Twelve spin-polarized fermions on Haldane's sphere at 2l = 17 with dipolar repulsion

N = 12 spin-polarized fermions share the 18 orbitals of one Landau level on a sphere, a finite shell with l = 17/2. That is the value 2l = (5/3) N − 3 of the Read–Rezayi ν = 3/5 state. With n_m the number of pairs of angular momentum 2l − m (m odd), and Haldane's pseudopotentials V_m as coefficients,
H = 2.5489 n₁ + 0.3492 n₃ + 0.1684 n₅ + 0.1102 n₇ + 0.0835 n₉ + 0.0692 n₁₁ + 0.0611 n₁₃ + 0.0567 n₁₅ + 0.055 n₁₇.
These are the rounded values for 10/r³ in the n = 0 Landau level, with r the chord in magnetic lengths ℓ and radius √(17/2). There is no neutralizing background. Bound the ground-state energy E.

Bounds are rounded outwards (lower ones down, upper ones up), and the certificate's constant down. Gaps come from the printed numbers.

The 9 numbers n_m ≥ 0 sum to 66. Spread evenly over the pair states they give 44.85, the mean energy of all 18,564 states. The occupations 011111100001111110 of the L_z orbitals give E ≤ 39.84. An unrestricted determinant (80 ms) gives E ≤ 38.80. The best vector in 676 occupation states (60 ms) gives E ≤ 37.42. Gaps to the best upper bound are given as shares of the 7.43 gained below that mean.

Minimizing ⟨H⟩ over mean n_m, under conditions that every state obeys, bounds E from below. The rank-k density multipole has the square G_k = 12 + 2 Σ R_k(m) n_m ≥ 0, where the 6j symbol in R_k(m) = 18(−1)^m{17/2 17/2 17−m; 17/2 17/2 k} makes it a polynomial in x = (17 − m)(18 − m)/161.5 − 1: R₁ = x, R₂ = (969 x² + 6 x − 323)/640. The six holes form h_m = n_m − (1/3) w_m ≥ 0 pairs in a channel of w_m states, so n₁ ≥ 11, n₃ ≥ 29/3, n₅ ≥ 25/3 and so on.
With G₁ alone, the minimum 10.34 has n₅ ≈ 52.83 and n₇ = 303/23, where R₁ ≈ −0.034, −0.319 and G₁ = 0. Dually, with rounded multipliers, every V_m ≥ 0.1753 + 0.2043 R₁, and Σ R_k n_m ≥ −6, so E ≥ 66·0.1753 − 6·0.2043 ≥ 10.34.
With G₁ and G₂ alone, the minimum 15.27 has n₃ ≈ 32.47, n₅ ≈ 18.40 and n₁₇ ≈ 15.12, where R₂ ≈ −0.365, −0.503, 1.000 and G₁ = G₂ = 0. Dually, again with rounded multipliers, every V_m ≥ 0.2919 + 0.4520 R₁ + 0.2150 R₂, so E ≥ 66·0.2919 − 6·0.6670 ≥ 15.26.
With G₁, …, G₃ alone, the minimum 27.28 has n₁ ≈ 5.58, n₃ ≈ 30.97, n₉ ≈ 14.37 and n₁₁ ≈ 15.08, where R₃ ≈ −0.211, −0.402, 0.416, 0.110 and G₁ = G₂ = G₃ = 0.
With G₁, …, G₄ alone, the minimum 29.72 has n₁ ≈ 6.88, n₃ ≈ 27.45, n₇ ≈ 2.88, n₉ ≈ 24.10 and n₁₇ = 103/22, where R₄ ≈ −0.440, 0.031, 0.066, −0.361, 1.000 and G₁ = G₂ = G₃ = G₄ = 0.
Each row gives the bound, and the multipole that its minimum violates most, both from unrounded n_m.
conditions | E ≥ | gap | worst multipole | time
G_k, k ≤ 1 | 10.34 | 364% | G₂ = −50 | <1 ms
G_k, k ≤ 2 | 15.27 | 298% | G₃ = −43 | <1 ms
G_k, k ≤ 3 | 27.28 | 136% | G₄ = −13 | <1 ms
G_k, k ≤ 4 | 29.72 | 104% | G₇ = −17 | <1 ms
G_k, k ≤ 5 | 29.72 | 104% | G₇ = −17 | <1 ms
G_k, k ≤ 6 | 29.72 | 104% | G₇ = −17 | <1 ms
G_k, k ≤ 8 | 30.23 | 97% | G₉ = −19 | 1 ms
G_k, k ≤ 10 | 31.66 | 78% | G₁₁ = −4.6 | 2 ms
G_k, k ≤ 12 | 32.12 | 71% | G₁₆ = −0.94 | 3 ms
G_k, k ≤ 16 | 32.16 | 71% | all ≥ 0 | 3 ms
all G_k, holes | 37.09 | 4.4% | all ≥ 0 | 4 ms

A rounded certificate for the full linear program subtracts
0.2046 G₁ + 0.0862 G₂ + 0.0238 G₁₁ + 0.0213 G₁₂ + 1.9359 h₁ + 0.0169 h₉ + 0.0253 h₁₁ + 0.0077 h₁₃
from H, leaving the constant 17.4926 and pair energies ≥ 0.2968. So E ≥ 66·0.2968 + 17.4926 ≥ 37.08. The best trial state's excess of 0.34 over that sits, by unrounded values, in G₂ (41%), G₁₂ (20%), G₁₁ (19%), h₉ (6%), h₁₁ (4%) and h₁ (3%), with the other 7% in smaller terms. The unrounded certificate, which isn't printed, proves the stronger 37.09.

For cubic O, O†O + OO† has no three-body part, so it constrains the n_m too. Its positivity for O = a†a†a† (T1: 21 blocks up to 3×3, 30 ms) leaves the bound as it is. Adding O = a†a†a (T2: 25 blocks up to 9×9, 0.1 s) gives 37.28 (gap 1.9%). In all, 37.28 ≤ E ≤ 37.42, with the lower bound from the run with T2, whose own certificate isn't printed.

The mean n_m at each optimum, and the structure factor from all the unrounded n_m (uncertified):
m | x | spread evenly | linear program | + T1, T2 | best trial
1 | 0.68 | 14.24 | 11.00 | 11.00 | 11.01
3 | 0.30 | 12.51 | 11.37 | 13.07 | 14.01
5 | −0.03 | 10.78 | 17.58 | 14.04 | 12.59
7 | −0.32 | 9.06 | 8.15 | 9.03 | 9.04
9 | −0.55 | 7.33 | 5.67 | 6.46 | 6.82
11 | −0.74 | 5.61 | 4.33 | 4.89 | 4.90
13 | −0.88 | 3.88 | 3.00 | 4.13 | 4.09
15 | −0.96 | 2.16 | 3.71 | 2.70 | 2.88
17 | −1.00 | 0.43 | 1.20 | 0.68 | 0.67
G_k/12 for k = 1, …, 12, linear program: 0, 0, 0.11, 1.48, 0.21, 0.33, 0.25, 0.95, 0.59, 0.26, 0, 0.
+ T1, T2: 0.00, 0.05, 0.24, 1.00, 0.51, 0.43, 0.45, 0.53, 0.43, 0.28, 0.15, 0.21.
Best trial: 0.00, 0.13, 0.18, 0.91, 0.55, 0.58, 0.43, 0.41, 0.35, 0.26, 0.22, 0.27.

Adding ⟨H⟩ ≤ 37.43 (just above the upper bound) and extremizing each quantity proves that every ground state has 11.00 ≤ ⟨n₁⟩ ≤ 11.08, 12.83 ≤ ⟨n₃⟩ ≤ 14.70, 4.85 ≤ ⟨G₄⟩ ≤ 13.76 and G₁ ≤ 0.684. As L(L + 1) = 80.75 G₁, its angular momentum is L ≤ 6, out of a possible 36.